Ground-state bootstrap of a soft mode with three components

On the whole of ℝ³, with ħ = 1, H = ½(p_x² + p_y² + p_z²) + V and
  V = −(x² + y² + z²) − 0.5(x² + y² + z²)² + 3(x²y² + x²z² + y²z²) + 0.25(x² + y² + z²)³ + 2(xy + yz + xz).
Bound the ground energy E₀ on both sides.

Bounds, including derived ones, are rounded outwards (lower ones down, upper ones up). Widths, growth factors and percentages come from the printed numbers, and keep two significant digits.

Expanded, V = 0.25x⁶ + 0.75x⁴y² + 0.75x⁴z² + 0.75x²y⁴ + 1.5x²y²z² + 0.75x²z⁴ + 0.25y⁶ + 0.75y⁴z² + 0.75y²z⁴ + 0.25z⁶ − 0.5x⁴ + 2x²y² + 2x²z² − 0.5y⁴ + 2y²z² − 0.5z⁴ − x² + 2xy + 2xz − y² + 2yz − z². The ground state is invariant under (x, y, z) → (−x, −y, −z), (y, z) → (z, y) and (x, y) → (y, x). The partial derivatives of V are
  V_x = 1.5x⁵ + 3x³y² + 3x³z² + 1.5xy⁴ + 3xy²z² + 1.5xz⁴ − 2x³ + 4xy² + 4xz² − 2x + 2y + 2z
  V_y = 1.5x⁴y + 3x²y³ + 3x²yz² + 1.5y⁵ + 3y³z² + 1.5yz⁴ + 4x²y − 2y³ + 4yz² + 2x − 2y + 2z
  V_z = 1.5x⁴z + 3x²y²z + 3x²z³ + 1.5y⁴z + 3y²z³ + 1.5z⁵ + 4x²z + 4y²z − 2z³ + 2x + 2y − 2z
Stationarity, ⟨[H, O]⟩ = 0, gives
  O = xp_x: ⟨p_x²⟩ = 1.5⟨x⁶⟩ + 3⟨x⁴y²⟩ + 3⟨x⁴z²⟩ + 1.5⟨x²y⁴⟩ + 3⟨x²y²z²⟩ + 1.5⟨x²z⁴⟩ − 2⟨x⁴⟩ + 4⟨x²y²⟩ + 4⟨x²z²⟩ − 2⟨x²⟩ + 2⟨xy⟩ + 2⟨xz⟩
So E₀ = ⟨ε⟩, with ε = x⁶ + 3x⁴y² + 3x⁴z² + 3x²y⁴ + 6x²y²z² + 3x²z⁴ + y⁶ + 3y⁴z² + 3y²z⁴ + z⁶ − 1.5x⁴ + 6x²y² + 6x²z² − 1.5y⁴ + 6y²z² − 1.5z⁴ − 2x² + 4xy + 4xz − 2y² + 4yz − 2z².

Every state has ⟨O†O⟩ ≥ 0, and the ground state also has ⟨O†[H, O]⟩ ≥ 0, as O cannot lower its energy. For O = ∂_x + W, with a polynomial W, these are ⟨P⟩ ≥ 0 and ⟨N⟩ ≥ 0, where
  P = xV_x + W² − W_x, N = ½V_xx − 2WV_x + 0.5|∇W|², and likewise in the other variables.

From above:
  O = ∂_x + 3.5x + 0.3y + 0.3z: N₁ = −10.5x⁶ − 0.9x⁵y − 0.9x⁵z − 21x⁴y² − 21x⁴z² − 1.8x³y³ − 1.8x³y²z − 1.8x³yz² − 1.8x³z³ − 10.5x²y⁴ − 21x²y²z² − 10.5x²z⁴ − 0.9xy⁵ − 0.9xy⁴z − 1.8xy³z² − 1.8xy²z³ − 0.9xyz⁴ − 0.9xz⁵ + 17.75x⁴ + 1.2x³y + 1.2x³z − 23.5x²y² − 23.5x²z² − 2.4xy³ − 2.4xy²z − 2.4xyz² − 2.4xz³ + 0.75y⁴ + 1.5y²z² + 0.75z⁴ + 11x² − 12.8xy − 12.8xz + 0.8y² − 2.4yz + 0.8z² + 5.215
  O = ∂_y + 0.3x + 3.5y + 0.3z: N₂ = −0.9x⁵y − 10.5x⁴y² − 0.9x⁴yz − 1.8x³y³ − 1.8x³yz² − 21x²y⁴ − 1.8x²y³z − 21x²y²z² − 1.8x²yz³ − 0.9xy⁵ − 1.8xy³z² − 0.9xyz⁴ − 10.5y⁶ − 0.9y⁵z − 21y⁴z² − 1.8y³z³ − 10.5y²z⁴ − 0.9yz⁵ + 0.75x⁴ − 2.4x³y − 23.5x²y² − 2.4x²yz + 1.5x²z² + 1.2xy³ − 2.4xyz² + 17.75y⁴ + 1.2y³z − 23.5y²z² − 2.4yz³ + 0.75z⁴ + 0.8x² − 12.8xy − 2.4xz + 11y² − 12.8yz + 0.8z² + 5.215
  O = ∂_z + 0.3x + 0.3y + 3.5z: N₃ = −0.9x⁵z − 0.9x⁴yz − 10.5x⁴z² − 1.8x³y²z − 1.8x³z³ − 1.8x²y³z − 21x²y²z² − 1.8x²yz³ − 21x²z⁴ − 0.9xy⁴z − 1.8xy²z³ − 0.9xz⁵ − 0.9y⁵z − 10.5y⁴z² − 1.8y³z³ − 21y²z⁴ − 0.9yz⁵ − 10.5z⁶ + 0.75x⁴ − 2.4x³z + 1.5x²y² − 2.4x²yz − 23.5x²z² − 2.4xy²z + 1.2xz³ + 0.75y⁴ − 2.4y³z − 23.5y²z² + 1.2yz³ + 17.75z⁴ + 0.8x² − 2.4xy − 12.8xz + 0.8y² − 12.8yz + 11z² + 5.215
  −ε − 0.12N₁ − 0.12N₂ − 0.12N₃ = 0.26x⁶ + 0.216x⁵y + 0.216x⁵z + 0.78x⁴y² + 0.216x⁴yz + 0.78x⁴z² + 0.432x³y³ + 0.432x³y²z + 0.432x³yz² + 0.432x³z³ + 0.78x²y⁴ + 0.432x²y³z + 1.56x²y²z² + 0.432x²yz³ + 0.78x²z⁴ + 0.216xy⁵ + 0.216xy⁴z + 0.432xy³z² + 0.432xy²z³ + 0.216xyz⁴ + 0.216xz⁵ + 0.26y⁶ + 0.216y⁵z + 0.78y⁴z² + 0.432y³z³ + 0.78y²z⁴ + 0.216yz⁵ + 0.26z⁶ − 0.81x⁴ + 0.144x³y + 0.144x³z − 0.54x²y² + 0.576x²yz − 0.54x²z² + 0.144xy³ + 0.576xy²z + 0.576xyz² + 0.144xz³ − 0.81y⁴ + 0.144y³z − 0.54y²z² + 0.144yz³ − 0.81z⁴ + 0.488x² − 0.64xy − 0.64xz + 0.488y² − 0.64yz + 0.488z² − 1.8774
This is −2.2 plus a sum of squares, whose exact Gram blocks have sizes 4 and 12.
Hence E₀ ≤ 2.2.

Give weight 1 to x, y and z and weight 3 to each momentum. Both conditions, for all O up to a total weight, and stationarity, for products of two such O, form a semidefinite program in the moments. Its least and greatest ⟨H⟩ bound E₀, and its duals are checked exactly. The width between the bounds is relative to the zero-point energy, E₀ − min V ≈ 3.29.

constraints | free moments | lower | upper | width | seconds
⟨V⟩ with position moments only | 13 | −2.5635 | none | — | 0.05
weight 3, without ⟨O†[H, O]⟩ ≥ 0 | 13 | 0.01 | none | — | 0.08
weight 3 (23 operators) | 17 | 0.01 | 1.80 | 0.54 | 0.1
weight 4 (47 operators) | 38 | 0.62 | 1.16 | 0.16 | 0.6
weight 5 (86 operators) | 67 | 0.7148 | 0.91 | 0.059 | 2
weight 6 (150 operators) | 107 | 0.72421 | 0.742 | 0.0054 | 11
weight 7 (249 operators) | 170 | 0.7246736 | 0.724697 | 7.1×10⁻⁶ | 63

Trial states give E₀ ≤ 1.15 (Hartree product) and E₀ ≤ 0.7246819 (24 oscillator states a variable). The bootstrap's upper bound passes the first at weight 5.

With constraints left out at weight 5, each bound's distance from the opposite end of the best interval, [0.7246736, 0.7246819], grows by the factor in brackets:

restriction | lower | upper
momenta appear in no product | 0.674 (×5.1) | 1.72 (×5.4)
no O above weight 3 mixes variables | 0.48 (×25) | 1.65 (×5.0)
no O above weight 3 mixes three variables | 0.704 (×2.1) | 1.02 (×1.6)
⟨O†O⟩ only without momenta | −1.01 (×180) | 1.36 (×3.4)
⟨O†[H, O]⟩ ≥ 0 only to weight 4, stationarity kept | 0.694 (×3.1) | 0.98 (×1.4)

The same constraints bound other means. The further columns are uncertified.

mean of | certified at weight 5 | a loose optimum at weight 3, without ⟨O†[H, O]⟩ ≥ 0 | Hartree product state
x² | [0.370, 0.421] | 0.5872 | 0.30
xy | [−0.097, −0.073] | −0.12 | 0 within 10⁻⁴
x⁴ | [0.376, 0.473] | 0.8849 | 0.25
p_x² | [0.87, 1.06] | 0.98 | 0.85

The loose optimum has ⟨x⁴⟩/⟨x²⟩² = 2.57, while the true ratio is in [2.1, 3.5]. The variance of x is at least 0.37, so the dipole sum rule makes its polarizability at least 4 × 0.37² ≥ 0.547. A Gaussian with variances 0.29, 0.29 and 0.29 gives E₀ ≤ 1.190, above the best upper bound by 14% of the zero-point energy.